The magnetization curve of the spin-1 Heisenberg twisted AB₂ chain

Each cell n ∈ ℤ has spins aₙ, bₙ and cₙ of length 1 (ħ = 1), and

H = H₀ − h Sᶻ_total, with H₀ = Σₙ [aₙ·bₙ + cₙ·aₙ₊₁ + 0.75 (aₙ·cₙ + bₙ·aₙ₊₁)].

Bound M, the ground state's Sᶻ per cell, for h ≥ 0.

Bounds on energies, M and h are rounded outwards (lower ones down, upper ones up). Widths come from the printed bounds.

Let e(h) be the ground-state energy per cell. At h = 2, the translates of

K = a₁·b₁ + c₁·a₂ + 0.75 a₁·c₁ + 0.75 b₁·a₂ − aᶻ₁ − aᶻ₂ − 2 bᶻ₁ − 2 cᶻ₁

add up to H. The lowest sectors of K begin at −6.4614 for total Sᶻ = 0 (19 states), −6.401 for 1 (16), −5.841 for 2 (10) and −4.570 for 3 (4). So e(2) ≥ −6.462.

Below, L ≤ e comes in the same way from clusters of up to seven spins, with optimized weights. These are separate certificates, which are not printed, and L(2) = −6.328 improves on the bound from K. A matrix-product state with ⟨H₀⟩ ≤ ε and magnetization m (both rounded safely) gives e ≤ U = ε − hm, rounded up. Reversing all spins shows that M ≥ 0 for h > 0. A ground state at h is a trial state at h′, so (h′ − h)M ≤ U(h) − L(h′), and the best h′ on each side gives the last column. A cluster certificate proves M = 3 for h > 5.251.

h | ε | m | U | L | proved M
0 | −4.3009 | 1 | −4.3009 | −4.382 | within ±1.02
0.5 | −4.3009 | 1 | −4.8009 | −4.845 | 0.83 to 1.02
1 | −4.3009 | 1 | −5.3009 | −5.331 | 0.91 to 1.03
1.5 | −4.3009 | 1 | −5.8009 | −5.826 | 0.955 to 1.055
2 | −4.3009 | 1 | −6.3009 | −6.328 | 0.97 to 1.17
2.5 | −3.9968 | 1.1244 | −6.8078 | −6.882 | 0.98 to 1.45
3 | −3.121 | 1.444 | −7.453 | −7.529 | 1.14 to 1.73
3.5 | −2.1388 | 1.7462 | −8.2505 | −8.316 | 1.44 to 2.02
4 | −1.0292 | 2.0425 | −9.1992 | −9.258 | 1.76 to 2.31
4.5 | 0.2872 | 2.3523 | −10.2981 | −10.354 | 2.08 to 2.60
5 | 1.8164 | 2.6738 | −11.5526 | −11.594 | 2.39 to 2.90
5.5 | 3.5 | 3 | −13 | −13 | 3

The trial energy −4.3009 − h exceeds L(0) by at most 0.0811 and L(2) by at most 0.0271, so 1 − 0.0811/h ≤ M ≤ 1 + 0.0271/(2 − h) in between. For 0.5 ≤ h ≤ 1.5, this keeps M within 0.83 to 1.06, where 1 is 1/3 of saturation. The trial state at h = 0 has, averaged over n, ⟨aᶻₙ⟩ = −0.745, ⟨bᶻₙ⟩ = 0.872, ⟨cᶻₙ⟩ = 0.872, ⟨aₙ·bₙ⟩ = −1.293, ⟨cₙ·aₙ₊₁⟩ = −1.293, ⟨aₙ·cₙ⟩ = −1.143 and ⟨bₙ·aₙ₊₁⟩ = −1.143.

At h = 1, the rows 0 and 2 give (−4.382 + 5.3009)/1 ≤ M ≤ (−5.3009 + 6.328)/1. That interval depends on the cluster (a run of sites in the order a₁, b₁, c₁, a₂, …) as follows.

best of up to three clusters of each length, by the sum of both L | L(0) | L(2) | M(1) | width, as a part of saturation | time
a₁…a₂ | −5.281 | −6.462 | 0.01 to 1.17 | 39% | 0.06 s
b₁…c₂ | −4.393 | −6.717 | 0.90 to 1.42 | 17% | 0.07 s
a₁…c₂ | −4.392 | −6.396 | 0.90 to 1.10 | 6.7% | 0.6 s
first table (up to 7 spins) | −4.382 | −6.328 | 0.91 to 1.03 | 4.0% | 0.7 s

The rounded table can't prove an exactly flat plateau, but it limits how wide one can be. A state of magnetization M has ⟨H₀⟩ ≥ L + hM for every row of the first table. To be a ground state it must lie at or below every trial energy, which is possible only between the fields listed here for chosen values of M.

M | ⟨H₀⟩ ≥ | lowest h | highest h
0 | −4.382 | 0 | (−4.3009 + 4.382)/1 ≤ 0.09
1 | −4.326 | 0 | (−3.9968 + 4.326)/(1.1244 − 1) ≤ 2.65
2 | −1.258 | (−1.258 + 2.1388)/(2 − 1.7462) ≥ 3.47 | (0.2872 + 1.258)/(2.3523 − 2) ≤ 4.39